A one-dimensional cluster ABCD with contact forces

The real line holds one particle A of mass 1, one particle B of mass 5, one particle C of mass 1 and a fixed centre D. H = Σpᵢ²/2mᵢ + Σgᵢⱼδ(xᵢ − xⱼ) over six pairs (ħ = 1), where g(AB) = −2, g(AC) = 2, g(AD) = −2, g(BC) = −2, g(BD) = −1 and g(CD) = −1. Is ABCD stable, and where is the bottom E of its spectrum?

Decimal bounds, including those on the margin of stability, are rounded outwards (lower ones down, upper ones up). Percentages come from the printed bounds.

A pair of reduced mass μ has the cusp exp(−κ|x|), with κ = −μg: κ(AB) = 2 × 5/6 = 5/3, κ(AC) = −2 × 1/2 = −1, κ(AD) = 2 × 1 = 2, κ(BC) = 2 × 5/6 = 5/3, κ(BD) = 1 × 5 = 5 and κ(CD) = 1 × 1 = 1. So AB is bound at −½ × 5/3 × 2 = −5/3, AD is bound at −½ × 2 × 2 = −2, BC is bound at −½ × 5/3 × 2 = −5/3, BD is bound at −½ × 5 × 1 = −5/2 and CD is bound at −½ × 1 × 1 = −1/2.

Share each particle's kinetic energy equally among its attractive pairs (two for A, three for B, two for C), which then have reduced masses μ(AB) = 30/17, μ(AD) = 2, μ(BC) = 30/17, μ(BD) = 15 and μ(CD) = 2. Dropping the AC repulsion leaves E ≥ −Σμg²/2 = −665/34 ≥ −19.5589.

Barta: E is at least the least Hψ/ψ of any positive ψ. The product ψ of the six cusps cancels every δ, and decays in each gap at the rate a = Σκ of the pairs spanning it. With vᵢ = −∂ᵢ ln ψ/mᵢ, the twelve orderings up to reflection have
ordering | a | v | Hψ/ψ = −Σ½mv² | probability, rounded to sum to 1
ABCD | 8/3, 23/3, 8 | −8/3, −1, −1/3, 0 | −55/9 | 0.0441
ABDC | 8/3, 23/3, 5/3 | −8/3, −1, 0, 5/3 | −67/9 | 0.2119
ACBD | 8/3, 19/3, 8 | −8/3, −11/3, −1/3, 0 | −95/9 | 0.0534
ACDB | 8/3, 19/3, 25/3 | −8/3, −11/3, 0, 5/3 | −155/9 | 0.0513
ADBC | 8/3, 20/3, 5/3 | −8/3, 0, 1, 5/3 | −67/9 | 0.2436
ADCB | 8/3, 20/3, 25/3 | −8/3, 0, −5/3, 5/3 | −107/9 | 0.0487
BACD | 25/3, 23/3, 8 | −5/3, 2/3, −1/3, 0 | −65/9 | 0.0141
BADC | 25/3, 23/3, 5/3 | −5/3, 2/3, 0, 5/3 | −77/9 | 0.0678
BCAD | 25/3, 20/3, 8 | −5/3, 5/3, −4/3, 0 | −83/9 | 0.0163
BDAC | 25/3, 19/3, 5/3 | −5/3, 0, 14/3, 5/3 | −173/9 | 0.0821
CABD | 5/3, 19/3, 8 | −5/3, −14/3, −1/3, 0 | −113/9 | 0.0855
CBAD | 5/3, 20/3, 8 | −5/3, −1, −4/3, 0 | −43/9 | 0.0812
The least value, in BDAC, proves E ≥ −173/9 ≥ −19.2223. The probabilities go as 1/Πa, and averaging with their unrounded values gives E ≤ −51431/5381 ≤ −9.5578.

The v need not be a gradient. Squaring ∂ᵢ + mᵢvᵢ proves E ≥ −max Σ½mv² whenever the separation speeds of two neighbours, before and after their exchange, add up to at least −2g: 4 for AB, −4 for AC, 4 for AD, 4 for BC, 2 for BD and 2 for CD. The centre D keeps v = 0. The optimum rounds to this, with v reversed and negated in mirror images.
ordering | v | Σ½mv²
ABCD | −3.22, −1.41, −0.19, 0 | 10.1725
ABDC | −3.58, −0.94, 0, 1.81 | 10.25525
ACBD | −2.32, −3.51, −0.73, 0 | 10.1835
ACDB | −1.68, −3.09, 0, 1.27 | 10.2175
ADBC | −3.08, 0, 1.06, 2.29 | 10.17425
ADCB | −2.28, 0, −1.09, 1.68 | 10.24925
BACD | −2.01, 0.18, −0.49, 0 | 10.2365
BADC | −1.89, −0.53, 0, 1.51 | 10.21075
BCAD | −1.73, 1.61, −1.72, 0 | 10.2575
BDAC | −1.23, 0, 3.47, 0.88 | 10.1899
CABD | −1.2, −4.01, −0.77, 0 | 10.2423
CBAD | −2.34, −1.68, −0.92, 0 | 10.217
In ADBC, for instance, AD has 3.08 + 0.92 = 4 with DABC, DB has 1.06 + 0.94 = 2 with ABDC and BC has 1.23 + 2.77 = 4 with ADCB. Hence E ≥ −10.2575.

For an upper bound, let the rate in a gap depend freely on the two groups that it separates: a = 2.9 for A–BCD, 8.1 for B–ACD, 1.8 for C–ABD, 8.7 for D–ABC, 8.3 for AB–CD, 5.7 for AC–BD and 7.5 for AD–BC.
ordering | probability, rounded to sum to 1 | v | Σ½mv² | contacts Σga
ABCD | 0.0408 | −2.9, −1.08, −0.4, 0 | 7.201 | −5.8 − 16.6 − 8.7 = −31.1
ABDC | 0.1971 | −2.9, −1.08, 0, 1.8 | 8.741 | −5.8 − 8.3 − 1.8 = −15.9
ACBD | 0.0594 | −2.9, −2.8, −0.6, 0 | 9.025 | 5.8 − 11.4 − 8.7 = −14.3
ACDB | 0.0638 | −2.9, −2.8, 0, 1.62 | 14.69 | 5.8 − 5.7 − 8.1 = −8
ADBC | 0.2181 | −2.9, 0, 1.14, 1.8 | 9.074 | −5.8 − 7.5 − 3.6 = −16.9
ADCB | 0.0485 | −2.9, 0, −0.6, 1.62 | 10.95 | −5.8 − 7.5 − 16.2 = −29.5
BACD | 0.0146 | −1.62, −0.2, −0.4, 0 | 6.661 | −16.2 + 16.6 − 8.7 = −8.3
BADC | 0.0706 | −1.62, −0.2, 0, 1.8 | 8.201 | −16.2 − 16.6 − 1.8 = −34.6
BCAD | 0.0161 | −1.62, 0.6, −1.2, 0 | 7.461 | −16.2 + 15 − 17.4 = −18.6
BDAC | 0.1027 | −1.62, 0, 3.9, 1.8 | 15.79 | −8.1 − 11.4 + 3.6 = −15.9
CABD | 0.0956 | −1.8, −3.9, −0.6, 0 | 10.13 | 3.6 − 11.4 − 8.7 = −16.5
CBAD | 0.0727 | −1.8, −1.14, −1.2, 0 | 5.589 | −3.6 − 15 − 17.4 = −36
The unrounded entries give E ≤ −9.7774, and sums of 3, 8 and 24 such functions give −9.8213, −9.8933 and −9.9358 (0.75 s).

Against E ≤ −9.9358, relative gaps are 97% for shared kinetic energy, 93% for Barta and 2.8% for the unrounded v, whose bound is −10.2129 (20 ms). Dropping the AC repulsion lowers that to −12.396. Uncertified, the optimum's multipliers (and the trial state) give probability 0.195 (0.209) to ADBC, 0.180 (0.190) to ABDC and 0.156 (0.121) to BDAC, the trial state's three likeliest orderings, while ⟨δ⟩ is 2.59 (2.51) for AB, 0.72 (0.87) for AC, 2.80 (2.74) for AD, 1.77 (1.75) for BC, 5.92 (5.96) for BD and 1.63 (1.67) for CD.

The same bound on the fragments gives thresholds of at least −8.7107 for C + ABD, at least −6.1013 for A + BCD, −11/3 for AD + BC, −5/2 for AC + BD, at least −2.4624 for D + ABC, −13/6 for AB + CD and at least −2.0001 for B + ACD. So ABCD is stable, by at least 1.2251, or about 12% of |E|.